Choosing moments to bound the energy of a C₉H₉ cation with one square in the Hubbard model

The neutral parent is C₉H₉, with the SMILES [CH2]C=CC=CC1=CC=C1. Its nine carbons, numbered in that order, have one π orbital each, and the nine bonds are 1–2–…–9 and 6–9. The Hamiltonian is H = −t Σ hᵢⱼ + U Σ nᵢ↑nᵢ↓, where hᵢⱼ = Σσ (c†ᵢσ cⱼσ + h.c.) hops along a bond. Here t = 1 and U = 1.5, so energies are in units of t.

E₀ is the lowest energy of this finite lattice model with eight π electrons. Which of 11 families of constraints raise a lower bound on it most?

Bounds are rounded outwards (lower ones down, upper ones up), and in the table of candidates, shares between 1.5% and 2% are rounded down. Unless stated otherwise, gaps and percentages come from the printed numbers.

The Hückel levels are ±2.196, ±1.702, ±1.076, ±0.352 and 0, so eight free electrons close a shell below a gap of 0.352, at a total of −10.65. With the interaction, the best determinant found, which breaks spin symmetry with |n↑ − n↓| up to 0.58, gives E₀ ≤ −7.9252, and a Lanczos vector of spin 0 over 15,876 determinants gives E₀ ≤ −8.2279. Their difference, 0.3027, serves as the correlation energy.

A ground state makes the matrix ⟨A†B⟩ positive semidefinite for A, B in any list of operators, and has ⟨A†(Σnᵢ − 8)⟩ = 0, so the least ⟨H⟩ under these conditions is a lower bound. The first list has 1, cᵢσ, nᵢ, nᵢ↑nᵢ↓, cᵢ↑cᵢ↓, the spins Sᵢ and their adjoints. Averaging over spin rotations and the symmetry (7↔9) leaves 218 unknown moments, and the bound is −10.6510, which up to rounding is no better than dropping the interaction. No state has the optimal moments found. They make atom 2 empty, single and double with probabilities p₀ = 0.000, p₁ = 1.000 and p₂ = 0.000, for which Cauchy–Schwarz limits √(⟨h₁₂⟩² + ⟨h₂₃⟩²) to √(8p₁)(√p₀ + √p₂) = 0.00, yet they have √(1.723² + 0.992²) = 1.99.

At atom 6 the equations of motion are
  [c₆↑, H] = −c₅↑ − c₇↑ − c₉↑ + 1.5n₆↓c₆↑,
  [n₆↓c₆↑, H] = 1.5n₆↓c₆↑ − (n₆↓c₅↑ − S⁻₆c₅↓ + c†₅↓c₆↑c₆↓) − (n₆↓c₇↑ − S⁻₆c₇↓ + c†₇↓c₆↑c₆↓) − (n₆↓c₉↑ − S⁻₆c₉↓ + c†₉↓c₆↑c₆↓).
They suggest some of these 11 candidates, each taken together with adjoints, spin-rotated images and i ↔ j:
- Hubbard operators: nᵢ↓cᵢ↑ on the 9 atoms
- bond hops: c†ᵢσ cⱼσ′ on the 9 bonds
- bond pairs: cᵢσ cⱼσ′ on the 9 bonds
- spin-dressed electrons: Sᶻᵢcⱼ↑ + S⁻ᵢcⱼ↓ on the 9 bonds
- charge-dressed electrons: nᵢcⱼ↑ on the 9 bonds
- pair-dressed holes: c†ⱼ↓cᵢ↑cᵢ↓ on the 9 bonds
- electron triples: cᵢ↑cᵢ↓cⱼ↑ on the 9 bonds
- distant pair dressings: c†ₖ↓cᵢ↑cᵢ↓ on the 8 pairs i, k two bonds apart
- distant hops: c†ᵢσ cₖσ′ on the 8 pairs i, k two bonds apart
- two-site density matrices: ρ ⪰ 0 on the 9 bonds
- stationarity conditions: ⟨[H, A†B]⟩ = 0, true of any eigenstate, for A and B of the form cᵢ↑ or nᵢ↓cᵢ↑

Each round tries every candidate left. The table gives the share of the remaining gap that it closes, and the best is kept. A row ends when its family is kept. We stop after six rounds. Figures for sets whose bounds aren't printed use unrounded values.

candidate | round 1 | round 2 | round 3 | round 4 | round 5 | round 6
Hubbard operators | 77%
bond hops | 64% | 2% | 4% | 9% | 14% | 9%
bond pairs | 33% | 0% | 0% | 1% | 14% | 7%
spin-dressed electrons | 0% | 53%
charge-dressed electrons | 38% | 12% | 9% | 23% | 27%
pair-dressed holes | 45% | 4% | 8% | 24%
electron triples | 0% | 0% | 0% | <0.1% | 8% | 1.9%
distant pair dressings | 4% | 21% | 12%
distant hops | 0% | 2% | 3% | 4% | 5% | 1.5%
two-site density matrices | 34% | 1% | 1% | 2% | 1.5% | 0.2%
stationarity conditions | 0% | 0.3% | 1% | 1% | 6% | 18%

round | added | moments | largest block | seconds for the kept set | E₀ ≥ | gap/correlation energy
1 | Hubbard operators | 304 | 16 | 0.1 | −8.7758 | 181%
2 | spin-dressed electrons | 568 | 30 | 0.4 | −8.4859 | 85%
3 | distant pair dressings | 926 | 43 | 1.0 | −8.4561 | 75%
4 | pair-dressed holes | 1433 | 57 | 3.2 | −8.4015 | 57%
5 | charge-dressed electrons | 2042 | 71 | 7.6 | −8.3547 | 42%
6 | stationarity conditions | 2042 | 71 | 8.2 | −8.3314 | 34%

The spin-dressed electrons work together with the Hubbard operators: they raise the bound by under 0.001 in round 1, but by 0.2899 in round 2. Once the Hubbard operators are in, the gain from bond hops falls from 1.553 to 0.012. Leaving one family out of the final set multiplies its gap by 4.0 (Hubbard operators), 2.5 (spin-dressed electrons), 1.50 (distant pair dressings), 1.48 (pair-dressed holes), 1.58 (charge-dressed electrons) and 1.23 (stationarity conditions).

Here are some uncertified moments of the optima found, beside the symmetry-averaged trial state's. Spin correlations are left out where the energy needn't fix them yet.

moment | round 1 | round 2 | round 6 | trial state
⟨n₁⟩ | 0.901 | 0.909 | 0.926 | 0.996
⟨n₂⟩ | 0.934 | 0.948 | 0.966 | 0.999
⟨n₃⟩ | 0.895 | 0.900 | 0.908 | 0.994
⟨n₄⟩ | 0.916 | 0.920 | 0.933 | 0.997
⟨n₅⟩ | 0.925 | 0.920 | 0.921 | 0.994
⟨n₆⟩ | 0.873 | 0.886 | 0.915 | 0.984
⟨n₇⟩ | 0.852 | 0.828 | 0.773 | 0.553
⟨n₁↑n₁↓⟩ | 0.082 | 0.104 | 0.123 | 0.162
⟨n₂↑n₂↓⟩ | 0.154 | 0.162 | 0.176 | 0.188
⟨n₃↑n₃↓⟩ | 0.105 | 0.130 | 0.145 | 0.187
⟨n₄↑n₄↓⟩ | 0.128 | 0.146 | 0.163 | 0.191
⟨n₅↑n₅↓⟩ | 0.124 | 0.144 | 0.158 | 0.189
⟨n₆↑n₆↓⟩ | 0.103 | 0.129 | 0.149 | 0.191
⟨n₇↑n₇↓⟩ | 0.048 | 0.071 | 0.081 | 0.044
⟨h₁₂⟩ | 1.532 | 1.516 | 1.562 | 1.641
⟨h₂₃⟩ | 1.073 | 1.088 | 1.039 | 0.948
⟨h₃₄⟩ | 1.266 | 1.267 | 1.314 | 1.459
⟨h₄₅⟩ | 1.180 | 1.195 | 1.175 | 1.027
⟨h₅₆⟩ | 1.201 | 1.219 | 1.252 | 1.404
⟨h₆₇⟩ | 0.820 | 0.816 | 0.804 | 0.754
⟨h₇₈⟩ | 1.102 | 1.081 | 1.087 | 1.139
⟨S₁·S₂⟩ | – | −0.336 | −0.350 | −0.384
⟨S₂·S₃⟩ | – | −0.178 | −0.149 | −0.122
⟨S₃·S₄⟩ | – | −0.218 | −0.231 | −0.295
⟨S₄·S₅⟩ | – | −0.196 | −0.186 | −0.142
⟨S₅·S₆⟩ | – | −0.200 | −0.212 | −0.271
⟨S₆·S₇⟩ | – | −0.179 | −0.148 | −0.065

With the multipliers checked in interval arithmetic, the families kept give −8.3314 ≤ E₀ ≤ −8.2279. For other values of U, here is the bracket with the first list and Hubbard operators, and the share of it that one more family closes.

U | 1 | 2 | 4 | 8 | 16
E₀ ≤ | −8.949 | −7.654 | −6.029 | −4.412 | −3.285
E₀ ≥ | −9.251 | −8.367 | −7.189 | −5.991 | −5.094
bond hops | 2% | 3% | 3% | 1% | 0.5%
bond pairs | 0% | 0% | 0% | 0% | 0%
spin-dressed electrons | 62% | 52% | 52% | 53% | 55%
charge-dressed electrons | 17% | 11% | 14% | 24% | 40%
pair-dressed holes | 7% | 4% | 3% | 2% | 2%
electron triples | 0% | 0% | 0% | 0% | 0%
distant pair dressings | 27% | 18% | 11% | 7% | 4%
distant hops | 5% | 1% | 0% | 0% | 0%
two-site density matrices | 3% | 2% | 8% | 30% | 56%
stationarity conditions | 1% | 0.3% | 0.3% | 0.4% | 0.4%